Diffusion coefficient of an exclusion process with longer or concerted jumps

Each site of an infinite chain is empty (0) or holds a particle (1). Strings of adjacent sites change at these rates:
0100 ⇌ 0010: 1 both ways
1101 ⇌ 1011: 4 both ways
100 ⇌ 001: 1 both ways
110 ⇌ 011: 2 both ways
In equilibrium the sites are independent, and 0, 1 have probabilities 1/3, 2/3. Particles are conserved, so there is no gap: if nothing else is conserved, hydrodynamics predicts that a wave of small wave number k relaxes at the rate Dk². Bound the Green–Kubo coefficient D.

Bounds are rounded outwards (lower ones down, upper ones up). Percentages come from the printed bounds, and the one after “at least” is rounded down.

The density is 2/3, and the particle number's variance per site is χ = 2/9. By the Varadhan–Spohn formula, Dχ is the infimum of ΣPc(d + δG)². The sum is over the forward moves, of probability P, rate c and particle displacement d, and δG is the change in any weighted count G of local patterns. G = 0 gives Dχ ≤ (2/81) + (8/81)(4) + (2/27)(4) + (4/27)(2)(4) = 154/81, so D ≤ 77/9.

Upper bounds. Let N count a pattern, with * for any site. Scaling one count optimally removes b²/A, where b = ΣPc·d·δG and A = ΣPc·δG². For G = N(1*11) − N(11*1), the flux Pc, in units of 1/19683, splits by (d, δG) as (1, 0): 6294, (1, 1): 1776, (1, 2): 192, (2, −2): 64, (2, −1): 1040, (2, 0): 5082, (2, 1): 1040, (2, 2): 64. The distinct gains from a pattern of up to 4 sites that contains no 0, alone or less its mirror image:
G | b | A | D ≤
N(1*11) | 40/729 | 872/2187 | 8.522
N(1*11) − N(11*1) | 80/729 | 1712/6561 | 8.348

Lower bounds. Take other reversible rates a, of either sign, on the same moves, such that forward minus backward rates in a window equal h(window less its last site) − h(window less its first). Then ΣPa·δG = 0 for every G, and Cauchy–Schwarz gives Dχ ≥ (ΣPad)²/Σ(Pa²/c).
With each rule padded to 4 sites (an odd extra site goes on the right), take a = −3 for 0100→0010, 3 for 1101→1011, 4 for 1000→0010, 4 for 1001→0011, 8 for 1100→0110, 8 for 1101→0111. Then h = [*1*] + 3[*11] + 4[1**] − 3[1*1] + 7[11*], where brackets test a pattern. So Dχ ≥ (86/27)²/(172/27), and D ≥ 43/6.
With each rule padded to 6 sites (an odd extra site goes on the right), take a = 1 for 001000→000100, −1 for 101001→100101, 2 for 011010→010110, 4 for 011011→010111, 4 for 111010→110110, 6 for 111011→110111, 1 for 010000→000100, 1 for 010001→000101, 3 for 010010→000110, 3 for 010011→000111, 3 for 110000→100100, 3 for 110001→100101, 4 for 110010→100110, 4 for 110011→100111, 7 for 011000→001100, 7 for 011001→001101, 7 for 011010→001110, 7 for 011011→001111, 7 for 111000→101100, 7 for 111001→101101, 5 for 111010→101110, 5 for 111011→101111, and otherwise 0. Then h = 2[**1**] − [**1*1] + [**11*] + [**111] + [*1***] + [*1**1] − [*1*11] + 7[*11**] − [*111*] − [1**1*] − [1*1**] + [1*1*1] + 2[1*11*] + [1*111] + 2[11***] − [11**1] − [11*1*] − [11*11] − [111**]. So Dχ ≥ (74/27)²/(3110/729), and D ≥ 7.923.

Optimizing over all patterns, or all such rates, within a window:
sites | independent choices of a | D ≥ | D ≤ | seconds
2 | – | – | 8.556 | <0.01
3 | – | – | 8.556 | <0.01
4 | 3 | 7.166 | 8.348 | <0.01
5 | – | – | 8.327 | 0.02
6 | 8 | 7.937 | 8.292 | 0.08
7 | – | – | 8.285 | 0.4
8 | 27 | 8.083 | 8.278 | 2
10 | 102 | 8.205 | – | 2

So 8.205 ≤ D ≤ 8.278, a width of 0.88% of the upper bound. The uncorrelated estimate G = 0 is too high by at least 3.3%. With the same rates at other densities (a on 8 sites, G on 7):
density | bound from G = 0 | D ≥ | D ≤
2/11 | 5.529 | 5.409 | 5.433
2/5 | 6.600 | 6.178 | 6.309
6/7 | 10.39 | 10.25 | 10.31
18/19 | 11.39 | 11.36 | 11.37